Sharing out the kinetic energy in H₆⁵⁺ as a piece of the square lattice

Nuclei 1–6, each of charge 1, are fixed in the xy plane at (0,0), (0,1), (1,0), (1,1), (1,2) and (2,1), in units of 1.5. An electron in ℝ³, at distances r₁, …, r₆ from them, has H = −½Δ − 1/r₁ − … − 1/r₆ in atomic units. How well do fragments of fewer than 6 nuclei bound its ground energy E from below?

Bounds are rounded outwards (lower ones down, upper ones up). Gaps, and the percentages of them closed, come from the printed bounds.

The point group C₂v makes the sites within {2,3} and {5,6} equivalent. The distances are
site | to 1 | to 2 | to 3 | to 4 | to 5 | to 6
1 | 0 | 1.5 | 1.5 | 2.12 | 3.35 | 3.35
2 | 1.5 | 0 | 2.12 | 1.5 | 2.12 | 3
4 | 2.12 | 1.5 | 1.5 | 0 | 1.5 | 1.5
5 | 3.35 | 2.12 | 3 | 1.5 | 0 | 2.12

If H is an average of Hamiltonians with charges on fewer sites, E is at least the average of their ground energies, since H's ground state is a trial state for each of these fragments. If each fragment's weight is shared among its images under C₂v, it's enough to match the total charges 1 on {1}, 2 on {2,3}, 1 on {4} and 2 on {5,6}. Single atoms do best with charge 6 each and the weights 1/6, 1/3, 1/6 and 1/3, which gives E ≥ −18. For more sites, a search with linear programs picks weights, and charges in steps of 0.5. Beyond pairs it skips some sets of sites, favouring the most spread out. Pairs are certified in spheroidal coordinates, larger fragments by Birman–Schwinger.

With nearest-neighbour pairs:
−½Δ − 2/r₁ − 4/r₂ (sites 1.5 apart) ≥ −9.342, weight 1/2
−½Δ − 2/r₄ − 4/r₅ (sites 1.5 apart) ≥ −9.342, weight 1/2
The charges add up: (1/2)(2) = 1 on {1}; (1/2)(4) = 2 on {2,3}; (1/2)(2) = 1 on {4}; (1/2)(4) = 2 on {5,6}. So E ≥ −(1/2)(9.342) − (1/2)(9.342) ≥ −9.342.

With all pairs:
−½Δ − 3/r₁ − 3/r₄ (sites 2.12 apart) ≥ −5.997, weight 1/3
−½Δ − 3/r₂ − 3/r₆ (sites 3 apart) ≥ −5.511, weight 2/3
The charges add up: (1/3)(3) = 1 on {1}; (2/3)(3) = 2 on {2,3}; (1/3)(3) = 1 on {4}; (2/3)(3) = 2 on {5,6}. So E ≥ −(1/3)(5.997) − (2/3)(5.511) ≥ −5.673.

With triples:
−½Δ − 2/r₁ − 2/r₄ − 2/r₅ (sites 2.12, 3.35, 1.5 apart) ≥ −4.456, weight 1/2
−½Δ − 2/r₂ − 2/r₃ − 2/r₅ (sites 2.12, 2.12, 3 apart) ≥ −4.032, weight 1/2
The charges add up: (1/2)(2) = 1 on {1}; (1/2)(4) = 2 on {2,3}; (1/2)(2) = 1 on {4}; (1/2)(2) + (1/2)(2) = 2 on {5,6}. So E ≥ −(1/2)(4.456) − (1/2)(4.032) ≥ −4.244.

With quadruples:
−½Δ − 1.5/r₁ − 1.5/r₂ − 1.5/r₄ − 1.5/r₆ (sites 1.5, 2.12, 3.35, 1.5, 3, 1.5 apart) ≥ −4.025, weight 2/3
−½Δ − 1.5/r₂ − 1.5/r₃ − 1.5/r₅ − 1.5/r₆ (sites 2.12, 2.12, 3, 3, 2.12, 2.12 apart) ≥ −3.436, weight 1/3
The charges add up: (2/3)(1.5) = 1 on {1}; (2/3)(1.5) + (1/3)(3) = 2 on {2,3}; (2/3)(1.5) = 1 on {4}; (2/3)(1.5) + (1/3)(3) = 2 on {5,6}. So E ≥ −(2/3)(4.025) − (1/3)(3.436) ≥ −3.829.

All 6 nuclei together, with 12 Sturmian shells each, give −3.5998 ≤ E ≤ −3.5955 in 1.5 s. Gaps are measured from −3.5955.
fragments | site sets tried | lower | gap/(−E) | previous gap closed | added time
atoms | 4 | −18 | 401% | – | –
nearest-neighbour pairs | 3 | −9.342 | 160% | 60% | 0.2 s
all pairs | 9 | −5.673 | 58% | 64% | 0.2 s
triples | 10 | −4.244 | 18% | 69% | 10 s
quadruples | 7 | −3.829 | 6.5% | 64% | 22 s

By weight, the chosen pairs are 2.71 apart, against 2.15 over all 15 pairs. Searching again without one pair and its equivalents takes −5.673 to −5.997 for {2,6} and −5.906 for {1,4}. The pair bound lets each fragment choose its own state, with these uncertified moments:
state | ⟨−½Δ⟩ | ⟨1/r⟩ at 1 | ⟨1/r⟩ at 2,3 | ⟨1/r⟩ at 4 | ⟨1/r⟩ at 5,6
{1,4}, charges 3, 3 | 4.19 | 1.70 | – | 1.70 | –
{2,6}, charges 3, 3 | 4.44 | – | 1.66 | – | 1.66
all 6 | 0.87 | 0.615 | 0.774 | 1.16 | 0.575
On average they pay 4.36 of kinetic energy for 10.0 of attraction, where the real state pays 0.87 for 4.5.

The nuclei repel by at least 7.619, so the −5.673 from all pairs, unlike the atoms' bound, puts this geometry above −0.5, the energy of hydrogen and 5 distant bare nuclei.